Diffusion coefficient of an exclusion process whose hops depend on four neighbours

Each site of an infinite chain is empty (0) or holds a particle (1). Strings of adjacent sites change at these rates:
001000 ⇌ 000100: 5 both ways
001001 ⇌ 000101: 3 both ways
001010 ⇌ 000110: 3 both ways
001011 ⇌ 000111: 1 both ways
011000 ⇌ 010100: 3 both ways
011001 ⇌ 010101: 1 both ways
011010 ⇌ 010110: 1 both ways
011011 ⇌ 010111: 1 both ways
101000 ⇌ 100100: 3 both ways
101001 ⇌ 100101: 1 both ways
101010 ⇌ 100110: 1 both ways
101011 ⇌ 100111: 1 both ways
111000 ⇌ 110100: 1 both ways
111001 ⇌ 110101: 1 both ways
111010 ⇌ 110110: 1 both ways
111011 ⇌ 110111: 3 both ways
In equilibrium the sites are independent, and 0, 1 have probabilities 3/4, 1/4. Particles are conserved, so there is no gap: if nothing else is conserved, hydrodynamics predicts that a wave of small wave number k relaxes at the rate Dk². Bound the Green–Kubo coefficient D.

Bounds are rounded outwards (lower ones down, upper ones up). Percentages come from the printed bounds, and the one after “at least” is rounded down.

The density is 1/4, and the particle number's variance per site is χ = 3/16. By the Varadhan–Spohn formula, Dχ is the infimum of ΣPc(d + δG)². The sum is over the forward moves, of probability P, rate c and particle displacement d, and δG is the change in any weighted count G of local patterns. G = 0 gives Dχ ≤ (243/4096)(5) + (81/4096)(3) + (81/4096)(3) + (27/4096) + (81/4096)(3) + (27/4096) + (27/4096) + (9/4096) + (81/4096)(3) + (27/4096) + (27/4096) + (9/4096) + (27/4096) + (9/4096) + (9/4096) + (3/4096)(3) = 1197/2048, so D ≤ 399/128.

Upper bounds. Let N count a pattern, with * for any site. Scaling one count optimally removes b²/A, where b = ΣPc·d·δG and A = ΣPc·δG². For G = N(1*111) − N(111*1), the flux Pc, in units of 1/524288, splits by (d, δG) as (1, −1): 3969, (1, 0): 295416, (1, 1): 6669, (1, 2): 378. The distinct gains from a pattern of up to 5 sites that contains no 0, alone or less its mirror image:
G | b | A | D ≤
N(1**11) | 189/32768 | 0.07883 | 3.115
N(1*111) | 27/8192 | 801/65536 | 3.113
N(1**11) − N(11**1) | 189/16384 | 0.1227 | 3.112
N(1*111) − N(111*1) | 27/4096 | 0.02317 | 3.108
Together, N(1*111) − N(111*1), N(1**11) − N(11**1) and N(1*11) − N(11*1) have A = [[0.023174,837/65536,297/16384], [837/65536,0.12267,−459/16384], [297/16384,−459/16384,27/256]] and b = (27/4096, 189/16384, 0). The weights −A⁻¹b = (−0.278, −0.0577, 0.0325) remove b·A⁻¹b, and give D ≤ 3.104.

Lower bounds. Take other reversible rates a, of either sign, on the same moves, such that forward minus backward rates in a window equal h(window less its last site) − h(window less its first). Then ΣPa·δG = 0 for every G, and Cauchy–Schwarz gives Dχ ≥ (ΣPad)²/Σ(Pa²/c).
With each rule padded to 6 sites, take a = 14 for 001000→000100, 9 for 001001→000101, 8 for 001010→000110, 5 for 001011→000111, 8 for 011000→010100, 3 for 011001→010101, 4 for 011010→010110, 1 for 011011→010111, 9 for 101000→100100, 4 for 101001→100101, 3 for 101010→100110, 5 for 111000→110100, 1 for 111010→110110, −2 for 111011→110111, and otherwise 0. Then h = 14[**1**] − 5[**1*1] − 6[**11*] + 2[**111] + 5[*1**1] + [*1*1*] − 2[*1*11] − 6[*11**] + 2[*111*] + 5[1**1*] − 5[1*1**] − 2[11*1*] + 2[111**], where brackets test a pattern. So Dχ ≥ (213/128)²/(4.902), and D ≥ 3.012.

Optimizing over all patterns, or all such rates, within a window:
sites | independent choices of a | D ≥ | D ≤ | seconds
2 | – | – | 3.118 | <0.01
3 | – | – | 3.118 | <0.01
4 | – | – | 3.118 | <0.01
5 | – | – | 3.104 | 0.01
6 | 4 | 3.013 | 3.086 | 0.05
7 | – | – | 3.081 | 0.3
8 | 10 | 3.036 | 3.080 | 0.9
10 | 32 | 3.054 | – | 2

So 3.054 ≤ D ≤ 3.080, a width of 0.84% of the upper bound. The uncorrelated estimate G = 0 is too high by at least 1.2%. With the same rates at other densities (a on 8 sites, G on 7):
density | bound from G = 0 | D ≥ | D ≤
1/28 | 4.715 | 4.714 | 4.715
1/10 | 4.208 | 4.198 | 4.205
1/2 | 1.875 | 1.657 | 1.758
3/4 | 1.743 | 1.568 | 1.647